A donor in an oblate valley

The masses along x, y and z are 1, 1 and 0.2. In effective atomic units H = ½p_x² + ½p_y² + 2.5p_z² − 1/r. Enclose E, the third level with L_z = m = 0 and even parity under z → −z, in the 3D continuum.

Bounds are rounded outwards (lower ones down, upper ones up). Gaps and percentages come from the printed numbers.

Lowering every inverse mass to 1 leaves a Coulomb level with n = 3, so E ≥ −1/(2·1·3²) ≥ −0.05556.

To prove E ≥ ε, show that H − ε has at most two negative eigenvalues. For a share t of the kinetic energy, write H − ε = [t(p² + λ²)/2 − 1/r] + W. The bracket is diagonal in the Sturmians, which are Coulomb functions with the common exponent λ and ⟨1/r⟩ = 1. Its entries are tλn − 1, with n = radial nodes + ℓ + 1, so only the first few are negative. W is a sum of squares ‖Xψ‖². Projecting each Xψ on a few Sturmians can only lower it, and leaves a finite matrix (Bazley–Fox).

Take t = 1, λ = 0.3 and ε = −0.04501, so that W = 2p_z² + 0.00001. Drop the last term, which is positive. Let c₁ to c₁₂ be ψ's coefficients on (nℓ) = 1s, 2s, 3s, 3d, 4s, 4d, 5s, 5d, 5g, 6s, 6d, 6g. The bracket is nonnegative on all others, and on these it gives
  −0.7c₁² − 0.4c₂² − 0.1c₃² − 0.1c₄² + 0.2c₅² + 0.2c₆² + 0.5c₇² + 0.5c₈² + 0.5c₉² + 0.8c₁₀² + 0.8c₁₁² + 0.8c₁₂².
Projected on n ≤ 5, the term in p_z² adds
  0.1943(c₁ + (31√2/68)c₂ − (3√3/34)c₃ − (21√6/34)c₄ − (4/17)c₅ − (14/17)c₆ − (5√5/34)c₇ − (5√14/34)c₈ − (5√6/68)c₁₀ − (√21/17)c₁₁)²
  + 0.2735(c₂ + (25√6/93)c₃ + (10√3/93)c₄ − (8√2/31)c₅ − (28√2/31)c₆ − (5√10/31)c₇ − (10√7/31)c₈ − (5√3/31)c₁₀ − (2√42/31)c₁₁)²
  + 0.3226(c₃ + (√2/5)c₄ + (3√3/10)c₅ + (3√3/25)c₆ − (√15/5)c₇ − (√42/5)c₈ − (3√2/10)c₁₀ − (6√7/25)c₁₁)²
  + 0.4500(c₄ + (2√6/15)c₆ − (√21/21)c₈ − (8√105/63)c₉ − (√14/35)c₁₁ − (4√42/63)c₁₂)²
  + 0.3000(c₅ + (2/5)c₆ − (√6/3)c₁₀ − (4√21/15)c₁₁)²
  + 0.4320(c₆ − (√21/14)c₁₁ − (10√7/21)c₁₂)².
The sum has the diagonal −0.506, −0.0457, 0.346, 0.830, 0.634, 1.32, 0.786, 1.32, 1.26, 1.09, 1.49, 1.56. Eliminating c₁₂ down to c₁ gives the pivots 1.56, 1.47, 0.961, 1.22, 1.18, 0.603, 0.980, 0.400, 0.496, 0.023, −0.328, −0.674. With only two negative pivots, E ≥ −0.04501.

Now every square is projected on n ≤ N + 1 and ℓ ≤ max ℓ + 1. The upper bound is Rayleigh–Ritz's on n ≤ N, with its own λ, and both are checked in interval arithmetic.
N | max ℓ | functions | λ | t | lower | upper | gap/binding | seconds, given λ
3 | 2 | 4 | 0.3 | 0.98 | −0.0446 | −0.025 | 0.55 | 0.08
5 | 4 | 9 | 0.3 | 0.9 | −0.0409 | −0.0321 | 0.25 | 0.07
7 | 6 | 16 | 0.3 | 0.85 | −0.0383 | −0.0344 | 0.11 | 0.08
10 | 9 | 30 | 0.3 | 0.81 | −0.0366 | −0.03522 | 0.039 | 0.1
14 | 10 | 54 | 0.3 | 0.79 | −0.03582 | −0.035370 | 0.013 | 0.09
20 | 12 | 98 | 0.5 | 0.28 | −0.03553 | −0.035406 | 0.0035 | 0.1
28 | 15 | 168 | 0.8 | 0.11 | −0.035446 | −0.0354118 | 9.7e-4 | 0.2
40 | 19 | 310 | 1 | 0.07 | −0.0354214 | −0.0354130 | 2.4e-4 | 0.4
56 | 24 | 572 | 1.2 | 0.049 | −0.0354154 | −0.0354131 | 6.5e-5 | 1
The binding energy obeys 0.0354131 ≤ −E ≤ 0.0354154, and relative gaps use its lower end. The earlier lower bounds fall short of the best upper one by 57% (heaviest mass) and 27% (the worked projection).

At N = 40 and ε = −0.0354214, W = 0.465(p_x² + p_y²) + 2.465p_z² + 0.0004214. Without the term in p_x² + p_y², the bound is −0.24; without p_z², the bound is −0.21.

Keeping only the lowest angular momenta, at N = 40 and the same λ, with t searched afresh:
max ℓ | its weight in ψ at N = 56 (uncertified) | lower | upper
0 | 0.7786 | −0.101 | −0.023
2 | 0.1852 | −0.076 | −0.0325
4 | 0.0318 | −0.057 | −0.0349
6 | 0.0039 | −0.046 | −0.0353
8 | 4.4e-4 | −0.0386 | −0.03540

The best Ritz function's moments (uncertified) are ⟨1/r⟩ ≈ 0.0708, ⟨x² + y²⟩ ≈ 331, ⟨z²⟩ ≈ 146, ⟨p_x² + p_y²⟩ ≈ 0.0504 and ⟨p_z²⟩ ≈ 0.00409.

Other levels, bounded the same way:
sector | level | lower | upper | level − E ≥ | ≤
m = 0, odd in z | 1 | −0.042784 | −0.042782 | −0.007371 | −0.007366
m = 1, even in z | 1 | −0.083655 | −0.083650 | −0.048242 | −0.048234
m = 1, odd in z | 1 | −0.024572 | −0.024570 | 0.010841 | 0.010846
m = 0, even in z | 1 | −0.269355 | −0.269334 | −0.233942 | −0.233918

Varying the mass along z:
mass along z | binding at least | at most
0.06 | 0.024301 | 0.024306
0.14 | 0.031878 | 0.031882
0.2 | 0.035413 | 0.035416
0.28 | 0.038961 | 0.038970